Matching powers in a factorization for a four-term power-law potential in two dimensions

A particle in two dimensions has H = −∇² + V with V = r² − r + 11/(2r) + 16/r² (ħ²/2m = 1). E₀ is its lowest energy with angular momentum ℓ = 3. Choose the factorization so as to cancel as much of V as possible. Does it give E₀ exactly?

Bounds are rounded outwards (lower ones down, upper ones up). Percentages come from the rounded numbers as printed.

Writing ψ = r³e^(3iθ)f(r) makes f a radial function in 8 dimensions, with ∇²f = f″ + 7f′/r and weight r⁷.

For real W(r), integrating ‖f′ + Wf‖² by parts gives H = A†A + U, with A = d/dr + W and U = V + div W − W², where div W = W′ + 7W/r (it is enough to treat f that vanish near r = 0). As A†A ≥ 0, E₀ ≥ inf U, and a number lies under U if the difference can be written with no negative term. Take W = ar + b + k/r, and cancel the coefficients in U of
  r²: 1 − a² = 0, take a = 1
  r: −2ab − 1 = −2b − 1 = 0, so b = −1/2
  1/r²: −k² + 6k + 16 = 0, take k = −2

With W = r − 1/2 − 2/r,
  div W = 8 − 7/(2r) − 12/r² and W² = r² − r − 15/4 + 2/r + 4/r²
  U = 47/4
is constant. A annihilates χ = exp(−∫W), and χ = r² e^(r/2 − r²/2) has finite energy. So E₀ = 47/4 exactly.

For comparison: the state f = r² e^(−a²r²/2) has ⟨rⁿ⁺²⟩/⟨rⁿ⟩ = (n + 12)/(2a²) and ⟨r⟩ = 693√π/(512a), and kinetic energy 14a²/5. So ⟨H⟩ = 14a²/5 + 6/a² − 693√π/(512a) + 693√π·a/512 + 16a²/5, which has a minimum near a = 0.905, and a = 9/10 gives E₀ ≤ 567/250 + 200/27 − 385√π/256 + 6237√π/5120 + 324/125 < 11.761. That is too high by 0.33% of the height above the bottom of the well (3.34).